Ground-state conditions on ⟨ZZ⟩ for the mixed-field Ising antiferromagnet on the floret pentagonal lattice, J = (1, 1, 1), g = 1.5, h = 1

Spins 1/2 with Pauli matrices X, Y, Z sit on the infinite floret pentagonal lattice (the dual of the tiling 3⁴.6). Its 2D cell has nine sites (A, B1 to B6, C1, C2), and B2(0,−1) is B2 shifted by (0,−1) cells. Each cell's 15 bonds form three symmetry classes:
class 1, J₁ = 1: A–B1, A–B2(0,−1), A–B3, A–B4, A–B5(1,0), A–B6 (making six-arm stars)
class 2, J₂ = 1: B1–B2, B3–B4(−1,−1), B5–B6 (making dimers)
class 3, J₃ = 1: B1–C1, B2–C2, B3–C1(0,−1), B4–C2, B5–C1, B6–C2(−1,−1) (making three-arm stars)
H = Σ J ZᵢZⱼ − h Σ Xᵢ − g Σ Zᵢ counts each bond once, with g = 1.5 and h = 1. Bound z₂, the mean of ⟨ZZ⟩ over the class-2 bonds, from both sides, for every periodic state that has the least energy per site, e.

Bounds and ranges are rounded outwards (lower ends down, upper ends up). Widths and percentages come from the printed numbers.

Let z₁, z₂, z₃ be the means of ⟨ZZ⟩ over each class, x(A), x(B), x(C) those of ⟨X⟩ over each letter's sites and m(A), m(B), m(C) those of ⟨Z⟩ over each letter's sites. Then e = (2/3)z₁ + (1/3)z₂ + (2/3)z₃ − (1/9)x(A) − (2/3)x(B) − (2/9)x(C) − (1/6)m(A) − m(B) − (1/3)m(C). A ground state is stationary, ⟨[H, O]⟩ = 0 for any local O. It is also stable, ⟨P†[H, P]⟩ ≥ 0, as no local operator P can lower its energy (Bratteli–Kishimoto–Robinson). Both conditions are linear in the state, so they survive averaging over symmetries.

Call B1 site 0 and its neighbours A, B2, C1 sites 1 to 3. Then
  [H, Z₀]/2i = Y₀
  [H, Y₀]/2i = 1.5 X₀ − Z₀ − X₀Z₁ − X₀Z₂ − X₀Z₃
For P = aZ₀ + ibY₀, stability reads a²(x(B)) + 2ab(1) + b²(1.5 m(B) + x(B) − z₁ − z₂ − z₃) ≥ 0 for all real a and b. In particular a = ±b gives 2x(B) + 1.5 m(B) − z₁ − z₂ − z₃ + 2 ≥ 0 and 2x(B) + 1.5 m(B) − z₁ − z₂ − z₃ − 2 ≥ 0.
Stationarity of Y₀Z₁, with equivalent strings merged, is
  −x(B) + 1.5 ⟨X₀Z₁⟩ + ⟨Y₀Y₁⟩ − z₁ − ⟨X₀Z₁Z₂⟩ − ⟨X₀Z₁Z₃⟩ = 0.

Any state bounds e from above. These repeat a unit along the given cell vectors, perhaps with commuting or disjoint gates on top, so that interval arithmetic can evaluate them on the infinite lattice.
optimized unit | repeated by | e ≤
nine unentangled spins | (1,0) (0,1) | −1.7168
nine spins with 15 commuting gates exp(−iθSᶻSᶻ), one a bond, in local axes | (1,0) (0,1) | −1.7269
one 15-site and one 12-site cluster | (1,2) (1,−1) | −1.7249
one 15-site and one 3-site cluster joined by three 4-site and one 3-site gate | (1,2) (1,0) | −1.7278

The matrix ⟨P†Q⟩ over any list of operators is positive semidefinite in every state. A ground state averaged over symmetries keeps its energy, so entries can be equated under translations and 6 point operations, and many vanish or coincide by spin symmetries and time reversal. Optimizing over the remaining entries, or moments, is a semidefinite program, whose dual certificate is verified in interval arithmetic. Lists are centred on A, B1 and C1, with 1 included, and reach is the sum of an operator's sites' distances from the centre, in bonds. This positivity uses X, Y, Z to reach 2 (57+39+30); H's own bond strings to reach 4 (24+15+12); other Pauli strings on bonds to reach 1 (48+24+24). Stability uses X, Y, Z to reach 1 (21+12+12); bond strings to reach 1 (54+27+27). The equations come from those short products O of two listed operators whose commutator needs no new moment. Each row minimizes and maximizes z₂, and also e where no trial energy is assumed.
row | constraints | moments | equations | z₂ | width, of the possible 2 | e | seconds for z₂
1 | positivity, and e at most the unentangled state's | 983 | 0 | 0.320 to 0.894 | 29% | ≥ −1.7296 | 2
2 | positivity, and e at most the best trial state's | 983 | 0 | 0.629 to 0.820 | 9.6% | ≥ −1.7296 | 3
3 | positivity and stationarity, with no trial state | 983 | 57 | −1.000 to 1.000 | 100% | −1.7292 to 3.2726 | 2
4 | row 3, and stability for P on one site | 983 | 57 | −0.771 to 0.812 | 79% | −1.7292 to −1.2648 | 3
5 | row 3, and stability for sums of one-site operators | 983 | 57 | −0.763 to 0.803 | 78% | −1.7292 to −1.3417 | 3
6 | row 5, with bond strings in those sums | 1395 | 130 | −0.724 to 0.795 | 76% | −1.7291 to −1.4597 | 7
7 | row 6 without stationarity | 1395 | 0 | −0.740 to 0.797 | 77% | −1.7296 to −1.4316 | 5
8 | row 6, and e at most the best trial state's | 1395 | 130 | 0.701 to 0.795 | 4.7% | ≥ −1.7291 | 8
9 | row 8 with longer lists | 3369 | 578 | 0.718 to 0.794 | 3.8% | ≥ −1.7290 | 70

Row 9 takes X, Y, Z to reach 2 (57+39+30) for stability. The trial energy alone (row 2) leaves a window of 0.191, stability and stationarity alone (row 6) leave 1.519, and together (row 8) they leave 0.094. With no wavefunction at all, the conditions prove e ≤ −1.4597, which is weaker than even the unentangled state.

The rows' certificates aren't printed. Row 9 gives the best lower bound on e, and a trial state the best upper one. So −1.7290 ≤ e ≤ −1.7278. Diagonalizing 9 sites with periods (1,0) (0,1) gives an uncertified −1.7282.
The result is 0.718 ≤ z₂ ≤ 0.794, from row 9. The unentangled state has 0.845, which is ruled out, and the best trial state has 0.792. Row 8 also bounds other symmetry-averaged means:
mean | proved range
z₁ | −0.865 to −0.831
z₃ | −0.685 to −0.651
x(A) | 0.263 to 0.304
ZZ on A–B2 (2 steps apart) | −0.862 to −0.766
ZZ on A–C1 (2 steps apart) | 0.634 to 0.693
ZZ on A–B1(1,0) (3 steps apart) | −0.866 to −0.798

At other fields, row 6 needs no trial state to give:
h | z₂ | e | width of e's range, relative to its lower end
0.25 | −0.983 to 0.990 | −1.5138 to −0.7678 | 49%
0.5 | −0.931 to 0.957 | −1.5556 to −0.9919 | 36%
0.75 | −0.844 to 0.894 | −1.6268 to −1.2201 | 25%
1.25 | −0.568 to 0.662 | −1.8639 to −1.7000 | 8.8%
1.5 | −0.371 to 0.501 | −2.0295 to −1.9362 | 4.6%
2 | −0.078 to 0.186 | −2.4230 to −2.3923 | 1.3%